A ground-state bootstrap for the ladder with Ising legs and Heisenberg rungs in a field

Each cell n ∈ ℤ has two spins ½, with Pauli matrices (Xₙ, Yₙ, Zₙ) and (X′ₙ, Y′ₙ, Z′ₙ), and

H = Σₙ [XₙXₙ₊₁ + X′ₙX′ₙ₊₁ + XₙX′ₙ + YₙY′ₙ + ZₙZ′ₙ − 0.25 (Zₙ + Z′ₙ)].

Without a trial state, bound ⟨XₙXₙ₊₁⟩ and the energy per cell, e, in every translation-invariant ground state.

Bounds are rounded outwards (lower ones down, upper ones up). Widths and percentages come from the printed bounds.

A ground state is stationary and no local operator A can lower its energy, so ⟨[H, A]⟩ = 0 and ⟨A†[H, A]⟩ ≥ 0. For example,

[H, Xₙ] = 2i(−0.25Yₙ + YₙZ′ₙ − ZₙY′ₙ),
[H, Zₙ] = 2i(XₙY′ₙ − YₙX′ₙ − Xₙ₋₁Yₙ − YₙXₙ₊₁),
[H, X′ₙ] = 2i(−0.25Y′ₙ − YₙZ′ₙ + ZₙY′ₙ),
[H, Z′ₙ] = 2i(−XₙY′ₙ + YₙX′ₙ − X′ₙ₋₁Y′ₙ − Y′ₙX′ₙ₊₁).

A semidefinite program over locally translation-invariant density matrices on five spins (ordered 1, 1′, 2, …) gives only ⟨XₙXₙ₊₁⟩ ≤ 1. Each line adds one equation, or the real part of one inequality, rescaled and with its strings translated to the origin. It was picked for its gain and brevity, from up to 12 violated ones tried at that step. Its value at the previous optimum and the program's new bound follow. Any last steps that gained almost nothing are left out.
- A = 2Z₁ − iX₁Y′₁: ⟨Z₁ + Z′₁ − 20X₁X′₁ − 20Y₁Y′₁ + 16Z₁Z′₁ − 32X₁X₂ − 8X′₁X′₂⟩ ≥ 16 (was −32.00), and now ⟨XₙXₙ₊₁⟩ ≤ 0.215.
- A = Y₁ − Y′₁ − 2iZ₁X′₁: ⟨5Z₁ + 5Z′₁ − 32X₁X′₁ + 32Y₁Y′₁ − 32Z₁Z′₁ − 16X′₁X₂ − 40X₁X₂ − 8X′₁X′₂ − 16X₁X′₂⟩ ≥ 32 (was −15.03), and now ⟨XₙXₙ₊₁⟩ ≤ 0.091.
- A = X₁X′₁ + Y₁Y′₁ + Z₁Z′₁: ⟨X′₁X₂ − X₁X₂ − X′₁X′₂ + X₁X′₂⟩ ≥ 0 (was −0.57), and now ⟨XₙXₙ₊₁⟩ ≤ 0.026.
- A = 2X₁ − iY₁Z′₁ + iZ₁Y′₁: ⟨5Z₁ + 5Z′₁ + 32X₁X′₁ − 32Y₁Y′₁ − 32Z₁Z′₁ + 16X′₁X₂ − 16X₁X₂ − 16X′₁X′₂ + 16X₁X′₂⟩ ≥ 32 (was −23.95), and now ⟨XₙXₙ₊₁⟩ ≤ 0.015.

Starting afresh from e ≤ 3.032:
- A = 2Y₁Y′₁ − Z₁Z′₁: ⟨Z₁ + Z′₁ − 8X′₁X₂ − 10X₁X₂ − 10X′₁X′₂ − 8X₁X′₂⟩ ≥ 0 (was −35.67), and now e ≤ 1.623.
- A = X₁ − 2X′₁ + 2iZ₁Y′₁: ⟨9Z₁ + 8Z′₁ + 48X₁X′₁ − 52Y₁Y′₁ − 52Z₁Z′₁ − 32X₁X₂ − 32X′₁X′₂⟩ ≥ 48 (was −120.53), and now e ≤ 1.001.
The short conditions tried left ⟨XₙXₙ₊₁⟩ ≥ −1 almost or wholly unchanged.

The state may be averaged over complex conjugation and over the Pauli strings that commute with H, which settles many equations. With the remaining ones that fit the window (for single strings A within it), and the inequalities of all A on k adjacent spins, the bounds are as follows. Widths are those of e, relative to the estimate |e| ≈ 3.55365 from the trial state below.

spins | k | equations | ⟨XₙXₙ₊₁⟩ | e | width / |e| | time
4 | 1 | 2 | −1.000 to 0.779 | −3.833 to −0.062 | 106% | 0.08 s
5 | 2 | 13 | −0.984 to −0.244 | −3.673 to −1.035 | 74% | 0.5 s
6 | 3 | 80 | −0.734 to −0.244 | −3.672 to −3.310 | 10% | 9 s

A matrix-product state of bond dimension 32 has ⟨XₙXₙ₊₁⟩ = −0.6563 and proves e ≤ −3.55365. On five spins:

conditions | ⟨XₙXₙ₊₁⟩
equations only | −1.000 to 0.985
equations, k = 1 | −1.000 to 0.539
equations, k = 2 | −0.984 to −0.244
e ≤ −3.55365 only | −0.878 to −0.402
equations, k = 2, e ≤ −3.55365 | −0.758 to −0.509

The interval from commutators, of width 0.740, is 1.6 times wider than the one from the trial energy, of width 0.476. On five spins positivity alone gives e ≥ −3.673, and commutators add nothing to these digits. Without a trial state, the best bounds are −0.734 ≤ ⟨XₙXₙ₊₁⟩ ≤ −0.244 and −3.672 ≤ e ≤ −3.310. They come from the first table's row for six spins. The programs' certificates are not printed.